Which occupied and virtual blocks of T1 and T2 matter: 5 electrons in 6 orbitals of CaN at 3.15 Å

CaN, with its nuclei 3.15 Å apart along z. We keep 5 electrons in 6 localized ROHF/def2-SVP orbitals of the doublet, and freeze the other 22. Filled in the mean field: 1 = px(N), 2 = σ(Ca–N). Half filled: 3 = s(Ca). Empty: 4 = py(N), 5 = py(Ca), 6 = px(Ca).

H = Σ h_pq E_pq + ½ Σ (pq|rs)(E_pq E_rs − δ_qr E_ps), where E_pq = a_p†a_q + b_p†b_q, and a and b annihilate up and down electrons. Our bounds are for this finite model, defined by these rounded integrals, with h_pq = h_qp, (pq|rs) = (qp|rs) = (rs|pq) and all others zero. All energies are in millihartree.
h11 = −2034, h22 = −2099, h33 = −826, h44 = −2134, h55 = −775, h66 = −790, h16 = 123, h23 = 195, h45 = −20
(11|11) = 623, (11|22) = 517, (11|33) = 142, (11|44) = 605, (11|55) = 151, (11|66) = 161, (22|22) = 578, (22|33) = 162, (22|44) = 550, (22|55) = 176, (22|66) = 182, (33|33) = 242, (33|44) = 143, (33|55) = 220, (33|66) = 218, (44|44) = 731, (44|55) = 151, (44|66) = 158, (55|55) = 243, (55|66) = 212, (66|66) = 241
(12|12) = 43, (13|13) = 1, (14|14) = 33, (16|16) = 9, (23|23) = 16, (24|24) = 43, (25|25) = 5, (26|26) = 5, (34|34) = 1, (35|35) = 45, (36|36) = 44, (45|45) = 1, (46|46) = 1, (56|56) = 15
(11|16) = −55, (11|23) = −70, (11|45) = −2, (22|16) = −36, (22|23) = −73, (22|45) = 1, (33|16) = 4, (33|23) = 12, (33|45) = −2, (44|16) = −54, (44|23) = −77, (44|45) = −3, (55|16) = 6, (55|23) = 11, (55|45) = −1, (66|16) = 8, (66|23) = 10, (66|45) = −1
(12|13) = −6, (12|36) = 5, (13|26) = 1, (13|36) = 1, (14|46) = −4, (14|56) = 1, (15|56) = 1, (16|23) = 9, (16|45) = 1, (24|25) = 4, (24|34) = −6, (24|35) = 3, (25|34) = −1, (25|35) = 11, (26|36) = 10, (34|35) = −2

We want the energy E of the lowest doublet to within 0.3, using only some blocks of the three-index conditions. A block takes each factor from one class of the mean field's orbitals: occupied (o), {1,2}; singly occupied (s), {3}; virtual (v), {4,5,6}. The variational 2-RDM (two-electron reduced density matrix) lower bound, or bootstrap, is a semidefinite program. Its unknowns are the one- and two-body moments (expectation values), and it minimizes ⟨H⟩ under conditions that the true state meets. The moments that it finds, the minimizer, need not be those of any state. They can be taken real, and averaged over spin rotations and the changes of orbitals' signs that leave H unchanged. For an open shell, averaging over rotations makes the program smaller but the bound weaker. We start with the sum rules ⟨N⟩ = 5, ⟨E_pq N⟩ = 5⟨E_pq⟩ and ⟨S²⟩ = ¾, and with ⟨O†O⟩ ≥ 0 for every O that removes two electrons (the P condition), adds two (Q) or moves one (G). At each step we try further conditions, shortlist them, and from that list keep the cheapest that meets the target, or else the cheapest that gains at least half as much as the best. A new block can be a matrix of its own, or share one with other blocks, which adds the entries between them. If it joins the last matrix that we kept, we count only the rise in cost.

For orbital 1, say, α1 = a1†a1, β1 = b1†b1, α1′ = 1 − α1, n1 = E11, m1 = 2 − n1, q1 = n1 − 1, S1 is its spin, and s1 projects on single occupation. A configuration lists the number of electrons in each orbital. The upper bound comes from a trial state, here the lowest doublet eigenvector, at −5403.107. Its main configurations, with their weights rounded down, are 121100 99.0%, 121010 0.71%, 110120 0.04%, 110102 0.04%, 021101 0.03%. Numbers are computed in floating point unless they are called proved. Proved bounds are rounded outwards. Unproved energies and gains can be off by 1 in their last digit, as we round them so that they add up. Working uses the printed numbers, an expectation value given without working uses the unrounded moments, and a 0 may be a small number rounded.

Step 1. P, Q and G give −5409.775, which leaves a gap of 6.668. We show a few of the moments, rounded, in units of 10⁻⁴. We mostly pick ones that differ a lot from the trial state's, or that a test below depends on.
moment | meaning | trial state | minimizer
m2 | holes in σ(Ca–N) | 16 | 914
q4 | excess electrons in py(N) | −71 | −294
s3 | s(Ca) singly occupied | 9986 | 9321
m2q4 | holes in σ(Ca–N) times excess electrons in py(N) | 1 | 347
q4n6 | excess electrons in py(N) times electrons in px(Ca) | 0 | 183
E32 | an electron from σ(Ca–N) to s(Ca) | −93 | 417
E61 | an electron from px(N) to px(Ca) | −184 | −55
Against the trial state, the minimizer changes the terms of H that move no electrons by +11.27. Among the others, it saves most on moving an electron from σ(Ca–N) to s(Ca) (−7.53).

To find the numbered tests, we scan thousands of simple three-index inequalities at the minimizer, and pick a few that it breaks, favouring short ones with a large estimated gain.

Erdahl's T1 condition is ⟨O†O + OO†⟩ ≥ 0 for any sum O of products of three annihilators. The three-body terms cancel.
(1) This tests the spins and occupations of px(N), σ(Ca–N) and py(N) with the T1 operators u = a1a2b4 and v = b1a2a4, writing (u,v) for ⟨u†v + vu†⟩.
(u,u) = ⟨α1α2β4 + α1′α2′β4′⟩ = ⟨¼ + ¼ q1 + ¼ q4 − ¼ q1m2 + ¼ q1q4 − ¼ m2q4 + ⅓ S1·S2 − ⅓ S1·S4 − ⅓ S2·S4⟩ = 2500 + ¼(−119) + ¼(−294) − ¼(185) + ¼(68) − ¼(347) + ⅓(158) − ⅓(2408) − ⅓(130) ≈ 1487
(v,v) = ⟨β1α2α4 + β1′α2′α4′⟩ = ⟨¼ + ¼ q1 + ¼ q4 − ¼ q1m2 + ¼ q1q4 − ¼ m2q4 − ⅓ S1·S2 − ⅓ S1·S4 + ⅓ S2·S4⟩ = 2500 + ¼(−119) + ¼(−294) − ¼(185) + ¼(68) − ¼(347) − ⅓(158) − ⅓(2408) + ⅓(130) ≈ 1469
(u,v) = ⟨−a1†b4†b1a4⟩ = ⟨⅔ S1·S4⟩ = ⅔(2408) ≈ 1605
For O = u − v, (O,O) = 1487 + 1469 − 2(1605) = −254, which is impossible. The trial state gives 2.4.

T2 is like T1, but for products of a creator followed by two annihilators.
(2) This tests a diagonal element of T2 on py(N) and px(Ca), with u = b6†a4b4.
(u,u) = ⟨α4β4β6′ + α4′β4′β6⟩ = ⟨½ + ½ q4 − ½ s4 − ½ q4n6⟩ = 5000 + ½(−294) − ½(9702) − ½(183) = −89.5, which is impossible. The trial state gives 1.9.

A condition's cost is its number of Lagrange multipliers: one for an equation or inequality, and r(r + 1)/2 for each spin block with r rows, which makes 2034 for P, Q and G. Its least eigenvalue is that of its matrix at the current minimizer, in the moments' units, with a row for each distinct product of operators. Its gain is the rise in the bound when we add it and solve again.
condition | cost | least eigenvalue | gain
T1 on ooo | 3 | −85 | 0.159
T1 on oos | 11 | 42 | 0.000
T1 on oov | 84 | −129 | 0.580
T1 on oss | 3 | 315 | 0.000
T1 on osv | 99 | 17 | 0.000
T1 on ovv | 192 | −175 | 0.735
T1 on ssv | 6 | −169 | 0.429
T1 on svv | 51 | −19 | 0.003
T1 on vvv | 37 | 220 | 0.000
T2 on o†oo | 39 | 155 | 0.000
T2 on o†os | 46 | 229 | 0.000
T2 on o†ov | 378 | −27 | 0.014
T2 on o†ss | 3 | −5.9 | 0.000
T2 on o†sv | 99 | −25 | 0.008
T2 on o†vv | 192 | 50 | 0.000
T2 on s†oo | 11 | 91 | 0.000
T2 on s†os | 13 | 1538 | 0.000
T2 on s†ov | 99 | 133 | 0.000
T2 on s†ss | 1 | 5273 | 0.000
T2 on s†sv | 27 | 1405 | 0.000
T2 on s†vv | 51 | 197 | 0.000
T2 on v†oo | 84 | −72 | 0.047
T2 on v†os | 99 | 73 | 0.000
T2 on v†ov | 837 | −37 | 0.087
T2 on v†ss | 6 | 390 | 0.000
T2 on v†sv | 216 | 46 | 0.000
T2 on v†vv | 423 | −90 | 0.172
We keep T1 on ssv, and the gap falls to 6.239.

Step 2.
moment | meaning | trial state | minimizer
m2 | holes in σ(Ca–N) | 16 | 914
q4 | excess electrons in py(N) | −71 | −230
s3 | s(Ca) singly occupied | 9986 | 9182
m2q4 | holes in σ(Ca–N) times excess electrons in py(N) | 1 | 252
E32 | an electron from σ(Ca–N) to s(Ca) | −93 | 532

(3) This tests the amplitude for moving an electron from σ(Ca–N) to s(Ca) with the T1 operators u = a2a4b4 and v = a3a4b4.
(u,u) = ⟨α2α4β4 + α2′α4′β4′⟩ = ⟨½ + ½ q4 − ½ s4 − ½ m2q4⟩ = 5000 + ½(−230) − ½(9767) − ½(252) = −124.5, which is already impossible
(v,v) = ⟨α3α4β4 + α3′α4′β4′⟩ = ⟨½ − ½ s4 + ½ q3q4⟩ = 5000 − ½(9767) + ½(−135) = 49
(u,v) = ⟨−a3†a2 + a3†a2α4 + a3†a2β4⟩ = ⟨½ E32q4⟩ = ½(168) = 84
For O = 3u − v, (O,O) = 9(−124.5) + 49 − 6(84) = −1575.5, which is impossible. The trial state gives 26.3.

(4) This tests the amplitude for moving an electron from px(N) to px(Ca) with the T2 operators u = E64a4 and v = E14a4.
(u,u) = ⟨½ + ½ q4 − ½ s4 − ½ q4n6⟩ = 5000 + ½(−230) − ½(9767) − ½(104) = −50.5, which is already impossible
(v,v) = ⟨½ − ½ s4 − ½ q1q4⟩ = 5000 − ½(9767) − ½(108) = 62.5
(u,v) = ⟨−½ E61q4⟩ = −½(151) = −75.5
For O = 3u + v, (O,O) = 9(−50.5) + 62.5 + 6(−75.5) = −845, which is impossible. The trial state gives 38.

From here on we list a block on its own only if its least eigenvalue is negative, and among the six lowest for single blocks. We try only a few shared matrices: up to five that add a block to the last matrix that we kept and, from step 3, up to two that pair new blocks of the other type, T1 or T2. Where there are more to choose from, we compare their least eigenvalues, and favour low ones. We solve with 31 conditions, and list 11.
condition | cost | least eigenvalue | gain
T1 on ooo | 3 | −111 | 0.215
T1 on oov | 84 | −120 | 0.477
T1 on ovv | 192 | −129 | 0.625
T2 on o†sv | 99 | −32 | 0.014
T2 on v†oo | 84 | −45 | 0.023
T2 on v†vv | 423 | −51 | 0.080
T1 on ssv and ooo in one matrix | 9 | −111 | 0.215
T1 on ssv and oov in one matrix | 120 | −120 | 0.591
T1 on ssv and oss in one matrix | 9 | −32 | 0.056
T1 on ssv and osv in one matrix | 135 | −136 | 1.207
T1 on ssv and ovv in one matrix | 246 | −129 | 0.632
We keep T1 on ssv and osv in one matrix, and the gap falls to 5.032.

Step 3.
moment | meaning | trial state | minimizer
m2 | holes in σ(Ca–N) | 16 | 708
q4 | excess electrons in py(N) | −71 | −218
s3 | s(Ca) singly occupied | 9986 | 9336
m2q4 | holes in σ(Ca–N) times excess electrons in py(N) | 1 | 224
E32 | an electron from σ(Ca–N) to s(Ca) | −93 | 400

(5) This tests a diagonal element of T1 on σ(Ca–N) and py(N), with u = a2a4b4.
(u,u) = ⟨α2α4β4 + α2′α4′β4′⟩ = ⟨½ + ½ q4 − ½ s4 − ½ m2q4⟩ = 5000 + ½(−218) − ½(9777) − ½(224) = −109.5, which is impossible. The trial state gives 1.2.

We solve with 32 conditions, and list 13.
condition | cost | least eigenvalue | gain
T1 on ooo | 3 | −82 | 0.111
T1 on oov | 84 | −100 | 0.346
T1 on ovv | 192 | −114 | 0.588
T2 on v†oo | 84 | −54 | 0.041
T2 on v†ov | 837 | −24 | 0.045
T2 on v†vv | 423 | −70 | 0.122
T1 on ssv, osv and ooo in one matrix | 33 | −117 | 0.221
T1 on ssv, osv and oos in one matrix | 77 | −29 | 0.114
T1 on ssv, osv and oov in one matrix | 282 | −113 | 0.457
T1 on ssv, osv and ovv in one matrix | 498 | −114 | 0.595
T1 on ssv, osv and svv in one matrix | 204 | −23 | 0.009
T2 on o†vv and v†vv in one matrix | 1155 | −98 | 0.178
T2 on v†ov and v†vv in one matrix | 2394 | −71 | 0.326
We keep T1 on oov, and the gap falls to 4.686.

Step 4.
moment | meaning | trial state | minimizer
m2 | holes in σ(Ca–N) | 16 | 678
s3 | s(Ca) singly occupied | 9986 | 9410
E32 | an electron from σ(Ca–N) to s(Ca) | −93 | 406
E61m1 | an electron from px(N) to px(Ca), times holes in px(N) | −183 | −25
E51E64 | electrons from px(N) to py(Ca) and from py(N) to px(Ca) | 61 | 289
Against the trial state, the minimizer changes the terms of H that move no electrons by +11.00. Among the others, it saves most on moving an electron from σ(Ca–N) to s(Ca) (−5.86), then an electron from px(N) to px(Ca) (−2.93).

(6) This tests the amplitude for moving an electron from px(N) to px(Ca) with the T2 operators u = E41a1, v = E51a1 and w = E41a6.
(u,u) = ⟨½ − ½ s1 − ½ q1q4⟩ = 5
(v,v) = ⟨½ + ½ q1 − ½ s1 − ½ q1n5⟩ = −25, which is already impossible
(w,w) = ⟨½ − ½ q1 + ½ q4 − ½ q1q4 + ½ q1n6 − ½ q4n6 − 2 S1·S4⟩ = 94
(u,v) = ⟨−½ E54q1⟩ = −38
(u,w) = ⟨−½ E61m1 − ½ E61q4 − ½ E41E64⟩ = −100
(v,w) = ⟨−½ E51E64 − ½ E61E54⟩ = −4
For O = 2u + 2v + w, (O,O) = 4(5) + 4(−25) + 94 + 8(−38) + 4(−100) + 4(−4) = −706, which is impossible. The trial state gives 27.1.

We solve with 31 conditions, and list 13.
condition | cost | least eigenvalue | gain
T1 on ooo | 3 | −45 | 0.048
T1 on ovv | 192 | −123 | 0.523
T1 on svv | 51 | −0.74 | 0.000
T2 on v†oo | 84 | −51 | 0.053
T2 on v†ov | 837 | −21 | 0.020
T2 on v†vv | 423 | −50 | 0.155
T1 on oov and ooo in one matrix | 27 | −80 | 0.292
T1 on oov and oos in one matrix | 62 | −42 | 0.079
T1 on oov and oss in one matrix | 27 | −17 | 0.002
T1 on oov and ovv in one matrix | 426 | −123 | 0.795
T1 on oov and svv in one matrix | 168 | −22 | 0.090
T2 on v†oo and v†ov in one matrix | 1407 | −85 | 0.230
T2 on v†ov and v†vv in one matrix | 2394 | −72 | 0.306
We keep T1 on ovv, and the gap falls to 4.163.

Step 5.
moment | meaning | trial state | minimizer
m2 | holes in σ(Ca–N) | 16 | 597
q1 | excess electrons in px(N) | −2 | −175
s3 | s(Ca) singly occupied | 9986 | 9461
q1m2 | excess electrons in px(N) times holes in σ(Ca–N) | 1 | 269
E32 | an electron from σ(Ca–N) to s(Ca) | −93 | 379

(7) This tests a diagonal element of T1 on px(N) and σ(Ca–N), with u = a1b1a2.
(u,u) = ⟨α1β1α2 + α1′β1′α2′⟩ = ⟨½ + ½ q1 − ½ s1 − ½ q1m2⟩ = 5000 + ½(−175) − ½(9815) − ½(269) = −129.5, which is impossible. The trial state gives 1.2.

We solve with 30 conditions, and list 12.
condition | cost | least eigenvalue | gain
T1 on ooo | 3 | −130 | 0.352
T1 on svv | 51 | −37 | 0.041
T2 on v†oo | 84 | −44 | 0.043
T2 on v†ov | 837 | −28 | 0.029
T2 on v†vv | 423 | −21 | 0.022
T1 on ovv and ooo in one matrix | 39 | −131 | 0.492
T1 on ovv and oos in one matrix | 89 | −20 | 0.035
T1 on ovv and oss in one matrix | 39 | −7.8 | 0.013
T1 on ovv and svv in one matrix | 231 | −80 | 0.215
T1 on ovv and vvv in one matrix | 187 | −3.4 | 0.001
T2 on v†oo and v†ov in one matrix | 1407 | −56 | 0.140
T2 on v†ov and v†vv in one matrix | 2394 | −54 | 0.148
The last addition has raised the gain of T1 on ooo from 0.048 to 0.352. We keep T1 on ooo, and the gap falls to 3.811.

In one more step we solve with 28 conditions, but the one that we would keep narrows the gap by only 2%. We stop without it.

T2′ extends T2 by letting each of its two squares add its own single annihilators, on any of the same orbitals, to O.
These five additions cost 420, and fall short of the target. Leaving out each matrix in turn would lose 1.117, 0.322, 0.827 and 0.352. For comparison, P, Q and G would leave 2.620 with all of T1 at a cost of 2695, or 2.500 with all of T2′ at a cost of 30201.

For the member of the multiplet with Sz = S, which S₊ annihilates, instead of the average over rotations, P, Q and G alone would cost 5772 and leave an energy gap of 4.017.

For the conditions that we kept, the Lagrange multipliers write H as a constant plus terms with nonnegative expectation values (a sum-of-squares certificate, too long to print). Rounding them and the trial state, checking in exact arithmetic and rounding the result outwards proves −5406.918 ≤ E ≤ −5403.106.
Evaluating the certificate in the trial state shows where the remaining gap is, rounded so as to add up: 0.562 in P, 0.115 in Q, 2.962 in G, 0.141 in T1 on ssv and osv in one matrix, 0.018 in T1 on oov, 0.008 in T1 on ovv and 0.005 in T1 on ooo.